Traces of powers of H for seven Pauli strings on three qubits

Each site has a spin ½ with Pauli matrices X, Y, Z, and a string is a product of these. From symmetries and four moments of the spectrum, bound the lowest eigenvalue E₀ of
  (a) H = −3Z₁ + 2X₁Z₂ + 3X₁Y₂ + 2Z₁X₃ − Y₁Y₃ − 2Y₂X₃ − 3Z₂Z₃
  (b) H = −2Z₁ + X₁Z₂ + 2X₁Y₂ + Z₁X₃ − Y₁Y₃ + Y₂X₃ − Z₂Z₃
  (c) H = Z₁ − X₁Z₂ − X₁Y₂ − 2Z₁X₃ − Y₁Y₃ − 2Y₂X₃ − Z₂Z₃

Bounds are rounded outwards (lower ones down, upper ones up). Percentages come from the rounded numbers as printed.

(a) Let τ be the trace divided by 8, which picks out the constant term. Then τ(H) = 0 and τ(H²) = 9 + 4 + 9 + 4 + 1 + 4 + 9 = 40. The commuting pairs give
  2(−3Z₁)(2Z₁X₃) = −12X₃
  2(−3Z₁)(−2Y₂X₃) = 12Z₁Y₂X₃
  2(−3Z₁)(−3Z₂Z₃) = 18Z₁Z₂Z₃
  2(2X₁Z₂)(−3Z₂Z₃) = −12X₁Z₃
  2(3X₁Y₂)(−2Y₂X₃) = −12X₁X₃
  2(2Z₁X₃)(−Y₁Y₃) = −4X₁Z₃
  2(2Z₁X₃)(−2Y₂X₃) = −8Z₁Y₂
  2(−2Y₂X₃)(−3Z₂Z₃) = 12X₂Y₃
so H² = 40 − 12X₃ + 12Z₁Y₂X₃ + 18Z₁Z₂Z₃ − 16X₁Z₃ − 12X₁X₃ − 8Z₁Y₂ + 12X₂Y₃. Pairing equal strings, τ(H³) = 0 and τ(H⁴) = 40² + 12² + 12² + 18² + 16² + 12² + 8² + 12² = 2820.

By Samuelson's inequality, a value taken by a fraction w of a list is within √(variance·(1/w − 1)) of its mean. With w = 1/8, E₀ ≥ −√(40·7) = −2√70 ≥ −16.7333.

The string X₁X₂ anticommutes with every term, so −E₀ is a level of equal multiplicity, and E₀² fills at least 1/4 of the spectrum of H². For H², the variance is τ(H⁴) − τ(H²)². Here the mean is 40 and the variance is 2820 − 1600 = 1220. So E₀² ≤ 40 + √(1220·3) = 40 + 2√915, and E₀ ≥ −10.0249.

The best mixed state proportional to (H − b)² has as its energy the lower root of τ(H²)x² − τ(H³)x − τ(H²)². From 40x² − 1600 = 0, E₀ ≤ −2√10 ≤ −6.3245. To do better, take the state (unnormalized, with Z = 1 on ↑):
  −7i|↑↑↑⟩ + 2i|↑↑↓⟩ − 2|↑↓↑⟩ + 7|↑↓↓⟩ + i|↓↑↑⟩ + 2i|↓↑↓⟩ − |↓↓↑⟩ + 2|↓↓↓⟩ on sites 1, 2 and 3, with ⟨Z₁⟩ = 24/29, ⟨X₁Y₂⟩ = −23/58, ⟨X₁Z₂⟩ = −19/58, ⟨Y₁Y₃⟩ = 13/58, ⟨Z₁X₃⟩ = −14/29, ⟨Y₂X₃⟩ = 53/58, ⟨Z₂Z₃⟩ = 45/58
This gives ⟨H⟩ = −3·(24/29) + 2·(−19/58) + 3·(−23/58) + 2·(−14/29) − 13/58 − 2·(53/58) − 3·(45/58) = −561/58 ≤ −9.6724.

Hence −10.0249 ≤ E₀ ≤ −9.6724, a gap of 3.6% of the trial energy's depth below the spectrum's mean (at 0). Numerically (uncertified) E₀ ≈ −9.6856, so the lower bound has 96% of the slack.

(b) Here τ(H²) = 4 + 1 + 4 + 1 + 1 + 1 + 1 = 13. The commuting pairs give
  2(−2Z₁)(Z₁X₃) = −4X₃
  2(−2Z₁)(Y₂X₃) = −4Z₁Y₂X₃
  2(−2Z₁)(−Z₂Z₃) = 4Z₁Z₂Z₃
  2(X₁Z₂)(−Z₂Z₃) = −2X₁Z₃
  2(2X₁Y₂)(Y₂X₃) = 4X₁X₃
  2(Z₁X₃)(−Y₁Y₃) = −2X₁Z₃
  2(Z₁X₃)(Y₂X₃) = 2Z₁Y₂
  2(Y₂X₃)(−Z₂Z₃) = −2X₂Y₃
so H² = 13 − 4X₃ − 4Z₁Y₂X₃ + 4Z₁Z₂Z₃ − 4X₁Z₃ + 4X₁X₃ + 2Z₁Y₂ − 2X₂Y₃. Pairing equal strings, τ(H³) = 0 and τ(H⁴) = 13² + 4² + 4² + 4² + 4² + 4² + 2² + 2² = 257.

With w = 1/8, E₀ ≥ −√(13·7) = −√91 ≥ −9.5394.

The string X₁X₂ anticommutes with every term, so E₀² fills at least 1/4 of the spectrum of H². Here the mean is 13 and the variance is 257 − 169 = 88. So E₀² ≤ 13 + √(88·3) = 13 + 2√66, and E₀ ≥ −5.4082.

From 13x² − 169 = 0, E₀ ≤ −√13 ≤ −3.6055. To do better, take the state:
  6|↑↑↑⟩ − 2|↑↑↓⟩ + 3i|↑↓↑⟩ − 6i|↑↓↓⟩ − 2|↓↑↑⟩ + |↓↑↓⟩ − 2i|↓↓↑⟩ − i|↓↓↓⟩ on sites 1, 2 and 3, with ⟨Z₁⟩ = 15/19, ⟨X₁Y₂⟩ = −44/95, ⟨X₁Z₂⟩ = −28/95, ⟨Y₁Y₃⟩ = 26/95, ⟨Z₁X₃⟩ = −12/19, ⟨Y₂X₃⟩ = −84/95, ⟨Z₂Z₃⟩ = 59/95
This gives ⟨H⟩ = −2·(15/19) − 28/95 + 2·(−44/95) − 12/19 − 26/95 − 84/95 − 59/95 = −99/19 ≤ −5.2105.

Hence −5.4082 ≤ E₀ ≤ −5.2105, a gap of 3.8% of the trial energy's depth below the spectrum's mean (at 0). Numerically E₀ ≈ −5.2312, so the lower bound has 90% of the slack.

(c) Here τ(H²) = 1 + 1 + 1 + 4 + 1 + 4 + 1 = 13. The commuting pairs give
  2(Z₁)(−2Z₁X₃) = −4X₃
  2(Z₁)(−2Y₂X₃) = −4Z₁Y₂X₃
  2(Z₁)(−Z₂Z₃) = −2Z₁Z₂Z₃
  2(−X₁Z₂)(−Z₂Z₃) = 2X₁Z₃
  2(−X₁Y₂)(−2Y₂X₃) = 4X₁X₃
  2(−2Z₁X₃)(−Y₁Y₃) = 4X₁Z₃
  2(−2Z₁X₃)(−2Y₂X₃) = 8Z₁Y₂
  2(−2Y₂X₃)(−Z₂Z₃) = 4X₂Y₃
so H² = 13 − 4X₃ − 4Z₁Y₂X₃ − 2Z₁Z₂Z₃ + 6X₁Z₃ + 4X₁X₃ + 8Z₁Y₂ + 4X₂Y₃. Pairing equal strings, τ(H³) = 0 and τ(H⁴) = 13² + 4² + 4² + 2² + 6² + 4² + 8² + 4² = 337.

With w = 1/8, E₀ ≥ −√(13·7) = −√91 ≥ −9.5394.

The string X₁X₂ anticommutes with every term, so E₀² fills at least 1/4 of the spectrum of H². Here the mean is 13 and the variance is 337 − 169 = 168. So E₀² ≤ 13 + √(168·3) = 13 + 6√14, and E₀ ≥ −5.954.

From 13x² − 169 = 0, E₀ ≤ −√13 ≤ −3.6055. To do better, take the state:
  −i|↑↑↑⟩ − i|↑↑↓⟩ − 2|↑↓↓⟩ − 6i|↓↑↑⟩ + 4i|↓↑↓⟩ − 4|↓↓↑⟩ + 6|↓↓↓⟩ on sites 1, 2 and 3, with ⟨Z₁⟩ = −49/55, ⟨X₁Y₂⟩ = 2/11, ⟨X₁Z₂⟩ = 14/55, ⟨Y₁Y₃⟩ = 18/55, ⟨Z₁X₃⟩ = 49/55, ⟨Y₂X₃⟩ = 10/11, ⟨Z₂Z₃⟩ = 2/5
This gives ⟨H⟩ = −49/55 − 14/55 − 2/11 − 2·(49/55) − 18/55 − 2·(10/11) − 2/5 = −311/55 ≤ −5.6545.

Hence −5.954 ≤ E₀ ≤ −5.6545, a gap of 5.3% of the trial energy's depth below the spectrum's mean (at 0). Numerically E₀ ≈ −5.6789, so the lower bound has 92% of the slack.